Replacing the long-range repulsion in a C₁₂H₁₂ hydrocarbon with one square by a short-range lower bound

The molecule is C₁₂H₁₂, with the SMILES C=CC(=C)C1=C(C=C)C(=C)C1=C. Its 12 carbons, numbered in that order, have one π orbital each, and the 12 bonds are 1–2–3–4, 5–6–7–8, 9–10, 11–12, 3–5, 5–11, 6–9 and 9–11. The Hamiltonian is H = −t Σ hᵢⱼ + U Σ nᵢ↑nᵢ↓ + Σ Vᵢⱼ(nᵢ − 1)(nⱼ − 1), where hᵢⱼ = Σσ (c†ᵢσ cⱼσ + h.c.) hops along a bond. Here t = 2.4 eV and U = 11.26 eV. The geometry is idealized as flat, with bonds of 1.4 Å, regular rings, radial bonds from the rings and 120° angles in the chains; 1–2–3–5, 2–3–5–6 and 5–6–7–8 are trans. The last sum has each pair of atoms once. At r Å apart, Vᵢⱼ is Ohno's form U/√(1 + (Ur/14.4)²) rounded to 0.01 eV, which at the shortest distances gives 7.59 eV at 1.40 Å, 6.11 eV at 1.98 Å and 5.25 eV at 2.425 Å.

E₀ is the lowest energy of this finite Pariser–Parr–Pople model with 12 π electrons. How much of the repulsion can a short-range model keep, while staying below it as an operator?

Bounds are rounded outwards (lower ones down, upper ones up), and the uniform repulsion W is rounded down. Errors come from the printed numbers.

Up to one-body terms the repulsion is ½Σᵢⱼ Vᵢⱼnᵢnⱼ, with Vᵢᵢ = U. Some of its rows are:
atom 1: 11.26, 7.59, 5.25, 4.68, 3.67, 2.79, 2.44, 1.98, 2.50, 2.03, 3.08, 2.99
atom 2: 7.59, 11.26, 7.59, 5.25, 5.25, 3.60, 2.93, 2.32, 3.24, 2.50, 4.30, 4.06
atom 3: 5.25, 7.59, 11.26, 7.59, 7.59, 4.99, 3.98, 2.93, 3.98, 2.91, 4.99, 3.98
atom 4: 4.68, 5.25, 7.59, 11.26, 5.25, 4.30, 4.06, 2.96, 3.24, 2.50, 3.60, 2.93
atom 5: 3.67, 5.25, 7.59, 5.25, 11.26, 7.59, 4.99, 3.60, 6.11, 3.98, 7.59, 4.99
atom 6: 2.79, 3.60, 4.99, 4.30, 7.59, 11.26, 7.59, 5.25, 7.59, 4.99, 6.11, 3.98

Put xᵢ = nᵢ − 1, so that Σxᵢ = 0; all eigenvalues below are on such neutral vectors. If V − W is positive semidefinite on them, dropping ½x·(V − W)x can only lower the energy. This is Onsager's argument, and it leaves the repulsion W and a one-body potential. The simpler model's ground state, tried in the full H, also gives an upper bound. A uniform on-site W can be as large as V's least eigenvalue, 1.577 eV, whose charge pattern is (0.05, −0.13, 0.33, −0.10, −0.49, 0.45, −0.19, 0.06, −0.41, 0.13, 0.43, −0.13). With W = 1.57 eV, the dropped term's mean in H's numerical ground state is spread over V's eigenvectors as follows.

eigenvalue v | ⟨x²⟩ along it | ½(v − 1.57)⟨x²⟩
1.577 | 0.6678 | 0.002
2.122 | 0.6307 | 0.174
2.554 | 0.5904 | 0.290
3.149 | 0.5457 | 0.431
3.728 | 0.5653 | 0.610
4.653 | 0.4849 | 0.747
6.521 | 0.2435 | 0.603
7.805 | 0.1253 | 0.391
9.520 | 0.1849 | 0.735
13.433 | 0.0796 | 0.472
18.720 | 0.0458 | 0.393

A small semidefinite program then chooses, for each of three ranges, a W that is positive semidefinite on neutral vectors and makes that mean nearly least, and V − W ⪰ 0 is checked exactly after rounding. The longest-ranged W is not shown. The table has each entry where some W isn't 0.

atom or pair | V | W on-site | W up to one bond
1 | 11.26 | 3.70 | 6.48
2 | 11.26 | 2.13 | 5.31
3 | 11.26 | 0.24 | 3.87
4 | 11.26 | 4.66 | 5.06
5 | 11.26 | 2.32 | 2.90
6 | 11.26 | 1.39 | 3.70
7 | 11.26 | 1.59 | 5.30
8 | 11.26 | 4.69 | 6.09
9 | 11.26 | 0.93 | 4.21
10 | 11.26 | 4.48 | 6.15
11 | 11.26 | 0.08 | 3.90
12 | 11.26 | 5.20 | 6.15
1–2 | 7.59 | 0 | 2.52
2–3 | 7.59 | 0 | 1.36
3–4 | 7.59 | 0 | 1.14
3–5 | 7.59 | 0 | 0.96
5–6 | 7.59 | 0 | 0.76
5–11 | 7.59 | 0 | 0.64
6–7 | 7.59 | 0 | 1.55
6–9 | 7.59 | 0 | 1.04
7–8 | 7.59 | 0 | 2.44
9–10 | 7.59 | 0 | 2.12
9–11 | 7.59 | 0 | 0.88
11–12 | 7.59 | 0 | 2.00

Each interacting model's energy is certified by Barta's inequality in Lieb's cone of spin-reflection-positive states, in about 14 s. The best determinant found, which breaks spin symmetry with |n↑ − n↓| up to 0.52, gives −22.869 eV, which is 1.958 eV above the last row's upper bound. Errors are measured from that bound, as shares of this correlation energy.

W | largest eigenvalue of V − W | dropped term's mean in H's state | Σ⟨nᵢ↑nᵢ↓⟩ in the simpler model | E₀ ≥ | E₀ ≤ | lower bound's error
none (Hartree) | 18.72 | 8.117 | 3.00 | −35.094 | −22.262 | 524%
uniform on-site | 17.15 | 4.848 | 2.64 | −30.669 | −23.523 | 298%
on-site | 16.28 | 3.019 | 2.33 | −28.398 | −24.105 | 182%
up to one bond | 10.80 | 1.436 | 2.24 | −26.414 | −24.648 | 81%
up to two bonds | 9.69 | 0.720 | 2.15 | −25.600 | −24.766 | 39%
all of V | 0.00 | 0.000 | 2.08 | −24.828 | −24.827 | –

Cutting V off in the fluctuations x, while keeping the one-body potential, isn't safe. Taking U alone or U and the bonds' Vᵢⱼ as W leaves least eigenvalues of −9.68 and −10.05 eV in V − W, and gives energies of about −14.375 and −34.350 eV, the first of which is above E₀.